Bottom of the lowest band, from local energies, in a one-dimensional lattice with a centre of inversion

A particle in the infinite continuum has H = −∇² + V, where

V = −1.5 C₁ − 0.8 C₂ + 0.8 C₃
C₁ = cos x
C₂ = cos 3x
C₃ = cos 4x

Here x is the position times the lattice's wave number b, and energies are in units of ħ²b²/2m. Bound the least energy E₀, which is measured from V's mean.

Bounds are rounded outwards (lower ones down, upper ones up). Percentages come from the printed numbers.

Term by term V ≥ −(1.5×1 + 0.8×1 + 0.8×1) = −3.1, and subdividing the cell proves V ≥ v = −1.71. To improve on E₀ ≥ −1.71, write H = (∇ + ∇S)†·(∇ + ∇S) + ε, with S real and periodic. Here ε = V + ∇²S − |∇S|² is the local energy of exp(−S). The first term is nonnegative and annihilates exp(−S), so min ε ≤ E₀ ≤ max ε (Barta).

Build S from C₁, C₂ and C₃. Each symmetrized wave C below has −∇²C = tC, so its coefficient in ∇Cᵢ·∇Cⱼ is that in CᵢCⱼ times (tᵢ + tⱼ − t)/2.

wave | t | size at most
C₁ | 1 | 1
C₂ | 9 | 1
C₃ | 16 | 1
C₄ = cos 2x | 4 | 1
C₅ = cos 5x | 25 | 1
C₆ = cos 6x | 36 | 1
C₇ = cos 7x | 49 | 1
C₈ = cos 8x | 64 | 1

C₁² = 1/2 + (1/2) C₄, so |∇C₁|² = 1/2 − (1/2) C₄
C₁C₂ = (1/2) C₄ + (1/2) C₃, so ∇C₁·∇C₂ = (3/2) C₄ − (3/2) C₃
C₁C₃ = (1/2) C₂ + (1/2) C₅, so ∇C₁·∇C₃ = 2 C₂ − 2 C₅
C₂² = 1/2 + (1/2) C₆, so |∇C₂|² = 9/2 − (9/2) C₆
C₂C₃ = (1/2) C₁ + (1/2) C₇, so ∇C₂·∇C₃ = 6 C₁ − 6 C₇
C₃² = 1/2 + (1/2) C₈, so |∇C₃|² = 8 − 8 C₈

For S = s₁C₁ + s₂C₂ + s₃C₃, ε has mean −0.5 s₁² − 4.5 s₂² − 8 s₃², and its terms include C₁ times −1.5 − s₁ − 12 s₂s₃, C₂ times −0.8 − 9 s₂ − 4 s₁s₃ and C₃ times 0.8 − 16 s₃ + 3 s₁s₂.

The coefficients −1.5, −4/45 and 0.05 would make ∇²S cancel V. Tuned for a term-by-term estimate, S = −0.48 C₁ − 0.077 C₂ + 0.057 C₃ gives
ε = −0.1678725 − 0.967332 C₁ + 0.00244 C₂ − 0.00112 C₃ + 0.00432 C₄ − 0.10944 C₅ + 0.0266805 C₆ − 0.052668 C₇ + 0.025992 C₈.
The waves add up to at most 1.1900 in size, so E₀ ≥ −1.358.

Tuned for the true minimum, S = −0.94 C₁ − 0.035 C₂ + 0.036 C₃ gives
ε = −0.4576805 − 0.54488 C₁ − 0.34964 C₂ + 0.3227 C₃ + 0.3431 C₄ − 0.13536 C₅ + 0.0055125 C₆ − 0.01512 C₇ + 0.010368 C₈.
At x = 0, ε ≈ −0.821, and subdivision proves −0.827 ≤ ε ≤ 1.27 everywhere.

Since min ε is concave in S, it can be maximized numerically, and then proved by subdivision. The listed waves join S in order of their terms' sizes in the last ε above. The shortfall is measured from the upper end of −0.7672123 ≤ E₀ ≤ −0.7672122, which Ritz's method and a Schur complement give in 56 fully symmetric functions (the ground state is positive, so it has that symmetry).

waves in S | rounded coefficients of C₁, C₂, C₃ | E₀ ≥ | relative shortfall | time
C₁, C₂ and C₃ | −0.95, −0.035, 0.036 | −0.8228 | 7.2% | 19 ms
+ C₄, C₅ | −1.1, −0.05, 0.05 | −0.7788 | 1.5% | 20 ms
+ C₆, C₇, C₈ | −1.1, −0.07, 0.06 | −0.7702 | 0.39% | 41 ms
+ 8 more from the previous row's ε | −1.2, −0.08, 0.06 | −0.767229 | 0.0022% | 59 ms

Add one wave to C₁, C₂ and C₃ and optimize again. C₅ with a rounded coefficient of −0.0044 gives E₀ ≥ −0.7864 (removing 65% of the shortfall), C₆ with −0.0012 gives −0.7966 (47%), C₇ with −0.00042 gives −0.8107 (22%) and C₈ with −0.00019 gives −0.8160 (12%). C₄ removes little or nothing.

Second-order perturbation theory gives −1.5²×(1/2)/1 − 0.8²×(1/2)/9 − 0.8²×(1/2)/16 ≈ −1.181, which is provably too low, by about 54% of |E₀|.